Barta's rule for the Hubbard model on a triangle

The bonds ⟨ij⟩ are 1–2, 1–3, 2–3. N electrons hop with amplitude −t, and a doubly occupied site costs U. Does Barta's rule, that E₀ ≥ min Hψ/ψ for positive ψ, apply to the lowest level E₀ of the sector named? Enclose that level.
  (a) N = 3; t = 3; U = −4; Sᶻ = 1/2; even under the site swap (1 2)
  (b) N = 3; t = 3; U = 8; Sᶻ = 1/2; even under the site swap (1 2)

Bounds are rounded outwards (lower ones down, upper ones up). Percentages come from the rounded numbers as printed.

(a) Label an empty site 0 and a full one 2, and order the creation operators by site, ↑ before ↓. A symmetry relabels them, and reordering gives a sign. The amplitudes (with their weights) are ψ₁ on 2↑0 (2), ψ₂ on 20↑ (2), ψ₃ on ↑↓↑ (2), ψ₄ on ↑02 (2). Configurations unrelated to these vanish in this sector. The weight w counts the configurations that share an amplitude, up to a sign. H is symmetric for the squared norm Σ wψ², and ⟨H⟩ = Σ wψ(Hψ)/Σ wψ². Now
  (Hψ)₁ = −ψ₁ − 3ψ₂ + 3ψ₃
  (Hψ)₂ = −3ψ₁ − 4ψ₂ − 6ψ₃ + 3ψ₄
  (Hψ)₃ = 3ψ₁ − 6ψ₂ + 3ψ₄
  (Hψ)₄ = 3ψ₂ + 3ψ₃ − 7ψ₄
The rule needs every off-diagonal element of H to be negative or zero. Around ψ₂ → ψ₁ → ψ₃ → ψ₂ the elements are −3, 3, −6. An odd number are positive, and changing the signs of amplitudes keeps the elements' product. So they cannot all be made negative, and the rule does not apply.

For an upper bound, ψ = (−1, −9, −7, 10) has Hψ = (7, 111, 81, −118) and ⟨H⟩ = (−14 − 1998 − 1134 − 2360)/(2 + 162 + 98 + 200) = −2753/231 ≤ −11.9177. Yet (1, 2, 1, 3) goes to (−4, −8, 0, −12), from which the rule would give the false E₀ ≥ −4.

Making every off-diagonal element negative can only lower E₀, as replacing ψ by |ψ| shows, and then the rule holds. That matrix maps (4, 9, 7, 8) to (−52, −114, −90, −104), so E₀ ≥ −13. Completing squares keeps the signs:
  ⟨ψ|H + 12|ψ⟩ = (2/5)(3ψ₂ + 3ψ₃ + 5ψ₄)² + (2/11)(11ψ₁ − 3ψ₂ + 3ψ₃)² + (16/2035)(37ψ₂ − 48ψ₃)² + (24/37)ψ₃² ≥ 0,
so E₀ ≥ −12.

Hence −12 ≤ E₀ ≤ −11.9177, a gap of 1.0% of the trial energy's depth below the best unsymmetrized configuration (at −4). Numerically (uncertified) E₀ ≈ −11.9307, so the lower bound has 84% of the slack.

(b) Now
  (Hψ)₁ = 11ψ₁ − 3ψ₂ + 3ψ₃
  (Hψ)₂ = −3ψ₁ + 8ψ₂ − 6ψ₃ + 3ψ₄
  (Hψ)₃ = 3ψ₁ − 6ψ₂ + 3ψ₄
  (Hψ)₄ = 3ψ₂ + 3ψ₃ + 5ψ₄
Around ψ₂ → ψ₁ → ψ₃ → ψ₂ the elements are −3, 3, −6, so again the rule does not apply.

For an upper bound, ψ = (−1, 6, 11, −5) has Hψ = (4, −30, −54, 26) and ⟨H⟩ = (−8 − 360 − 1188 − 260)/(2 + 72 + 242 + 50) = −908/183 ≤ −4.9617. Yet (1, 1, 1, 3) goes to (11, 8, 6, 21), from which the rule would give the false E₀ ≥ 6.

With its off-diagonal elements made negative, H maps (3, 6, 10, 5) to (−15, −36, −60, −23), so E₀ ≥ −6. Better,
  ⟨ψ|H + 5|ψ⟩ = (1/5)(3ψ₂ + 3ψ₃ + 10ψ₄)² + (1/8)(16ψ₁ − 3ψ₂ + 3ψ₃)² + (13/2840)(71ψ₂ − 39ψ₃)² + (8/71)ψ₃² ≥ 0,
so E₀ ≥ −5.

Hence −5 ≤ E₀ ≤ −4.9617, a gap of 0.77% of the trial energy's depth below the best unsymmetrized configuration (at 0). Numerically E₀ ≈ −4.9631, so the lower bound has 96% of the slack.